Ground-space overlaps and the gap of a qutrit chain with a matrix-product ground state

On an infinite chain with the states |0⟩, |1⟩, |2⟩, Ω has amplitudes ⋯A(s₁)A(s₂)⋯, where
A(0) = [[2,−3], [−1,1]]
A(1) = [[1,0], [2,1]]
A(2) = [[3,3], [1,0]]
In H = Σhᵢ, each h projects 2 adjacent sites on the kernel of their density matrix in Ω. Bound the bulk gap Δ.

All bounds are rounded outwards (lower ones down, upper ones up). Percentages come from the printed bounds.

The entries of A(s₁)A(s₂) give the 2-site states that occur in Ω:
(1,1): 7|00⟩ − 4|01⟩ + 3|02⟩ + 2|10⟩ + |11⟩ + 3|12⟩ + 3|20⟩ + 9|21⟩ + 12|22⟩
(1,2): −9|00⟩ − 3|01⟩ + 6|02⟩ − 3|10⟩ + 3|12⟩ − 6|20⟩ + 3|21⟩ + 9|22⟩
(2,1): −3|00⟩ + |01⟩ − 2|02⟩ + 3|10⟩ + 4|11⟩ + 7|12⟩ + 2|20⟩ + |21⟩ + 3|22⟩
(2,2): 4|00⟩ + |01⟩ − 3|02⟩ − 5|10⟩ + |11⟩ + 6|12⟩ − 3|20⟩ + 3|22⟩
They span 4 of 9 dimensions. Products of length 2 span all 2×2 matrices and 3 sites have exactly 4 zero-energy states. So on any longer stretch those differ only by their end indices, and Ω is the infinite chain's only one.

Lower bounds. Let εₘ be the least nonzero level of m consecutive terms with open ends. Terms more than 1 apart commute, so their products are ≥ 0, and ‖h‖ ≤ 1. Squaring the block and adding its translates, as Knabe did, then gives Δ ≥ (mεₘ − 1)/(m − 1), which no length below makes positive. Gosset and Mozgunov's weights j(m + 1 − j) on the terms give (35/32)(ε₅ − 1/7) at m = 5. A semidefinite program also finds a γ for which H² − γH splits into positive m-term pieces and positive distant products, so Δ ≥ γ.
m | largest matrix | εₘ ≥ | Gosset–Mozgunov | unknowns in the program | γ | seconds
2 | 27 | 0.2148 | none | 15 | 0.162 | 0.02
3 | 81 | 0.2036 | none | 276 | 0.192 | 0.1
4 | 243 | 0.1947 | none | 3003 | 0.2069 | 9
5 | 729 | 0.1906 | 0.0522 | – | not run | 0.5

The transfer map E(X) = ΣA(s)XA(s)ᵀ is [[14,3,3,18], [3,3,6,−3], [3,6,3,−3], [6,1,1,2]] on X₁₁,X₁₂,X₂₁,X₂₂. From (x + 4)(x + 3)(x − 8)(x − 21) = 0 its top eigenvalue is λ = 21, with left eigenvector L = [[78,25], [25,66]] and right R = [[6,1], [1,2]]. The next in modulus is 8, so the correlation length is 1.04.

Inner products of n-site ground states are entries of Eⁿ:
E²: [[322,87,87,270], [51,51,42,21], [51,42,51,21], [102,29,29,106]]
E³: [[6650,2019,2019,5814], [1119,579,606,681], [1119,606,579,681], [2238,673,673,1874]]
They fix δ = ‖G_XY G_YZ − G_XYZ‖, where G projects on the zero-energy states of adjacent stretches X, Y, Z. Following Fannes, Nachtergaele and Werner, cover the chain by blocks XY of m terms, s = |X| = |Z| sites apart. Each is at least εₘ(1 − G), and those projectors add up to an operator with gap at least 1 − 2δ. Averaging over the s placements gives Δ ≥ (s/m)εₘ(1 − 2δ):
2+1+2 sites: δ ≤ 0.712, no bound
2+2+2 sites: δ ≤ 0.227, Δ ≥ (2/3)·0.2036·0.546 ≥ 0.0741
3+2+3 sites: δ ≤ 0.2, Δ ≥ (3/4)·0.1947·0.6 ≥ 0.0876
3+3+3 sites: δ ≤ 0.0851, Δ ≥ (3/5)·0.1906·0.8298 ≥ 0.0948
Nachtergaele's martingale method instead sorts an excitation by the leftmost site Z at which it leaves the ground space. If YZ has n sites and m terms, X is infinite and δ√n < 1, then Δ ≥ εₘ(1 − δ√n)²/m:
∞+2+1 sites: δ ≤ 0.209, δ√3 ≤ 0.362, Δ ≥ 0.2148·0.638²/2 ≥ 0.0437
∞+3+1 sites: δ ≤ 0.101, δ√4 ≤ 0.202, Δ ≥ 0.2036·0.798²/3 ≥ 0.0432
∞+4+1 sites: δ ≤ 0.0359, δ√5 ≤ 0.081, Δ ≥ 0.1947·0.919²/4 ≥ 0.0411
∞+5+1 sites: δ ≤ 0.0144, δ√6 ≤ 0.036, Δ ≥ 0.1906·0.964²/5 ≥ 0.0354

One site has density matrix [[2086,333,765], [333,3098,3921], [765,3921,8466]]/13650. A single mode Σₓe^(ikx)(Oₓ − ⟨O⟩)Ω is orthogonal to Ω, so Δ is at most its energy f/S, where f and S are the Fourier sums over all x of ⟨O₀†HOₓ⟩ and of the connected Cₓ = ⟨O₀†Oₓ⟩. Cₓ and S come from unrounded values:
O | ⟨O⟩ | C₀, C₁, C₂ | f | k | S | Δ ≤
|0⟩⟨0| | 149/975 | 0.129, 0.0558, 0.0206 | 0.06980 + 0.01614 cos k | 0 | 0.3079 | 0.280
|0⟩⟨1| | 0.0244 | 0.226, −0.00801, −0.00363 | 0.261 − 0.00509 cos k | 2π/3 | 0.236 | 1.12
|0⟩⟨2| | 51/910 | 0.617, −0.00890, −0.000702 | 0.644 + 0.0778 cos k | π | 0.633 | 0.895
|1⟩⟨0| | 0.0244 | 0.152, −0.00801, −0.00363 | 0.238 − 0.0228 cos k | π/2 | 0.159 | 1.50
|1⟩⟨1| | 0.227 | 0.175, −0.0211, 0.00372 | 0.21113 + 0.012186 cos k | π | 0.22707 | 0.877
|1⟩⟨2| | 0.287 | 0.538, 0.0318, 0.00465 | 0.645 + 0.0329 cos k | 0 | 0.619 | 1.10
|2⟩⟨0| | 51/910 | 0.150, −0.00890, −0.000702 | 0.1760 + 0.02275 cos k | π | 0.1654 | 0.927
|2⟩⟨1| | 0.287 | 0.144, 0.0318, 0.00465 | 0.1631 + 0.05486 cos k | 0 | 0.2258 | 0.966
|2⟩⟨2| | 0.620 | 0.236, 0.0321, 0.0263 | 0.2689 + 0.02879 cos k | 0 | 0.3774 | 0.789
Optimizing a plane wave of one tensor that replaces the A's on 1, 2, 3, 4, 5 sites (8, 24, 72, 216, 648 parameters, 2 s) gives Δ ≤ 0.219, 0.2155, 0.2149, 0.2147, 0.2146 at k = 0.

So 0.2069 ≤ Δ ≤ 0.2146, a width of 3.6% of the upper bound. Overlapping blocks reach 44% of the upper bound, and the martingale method 20%.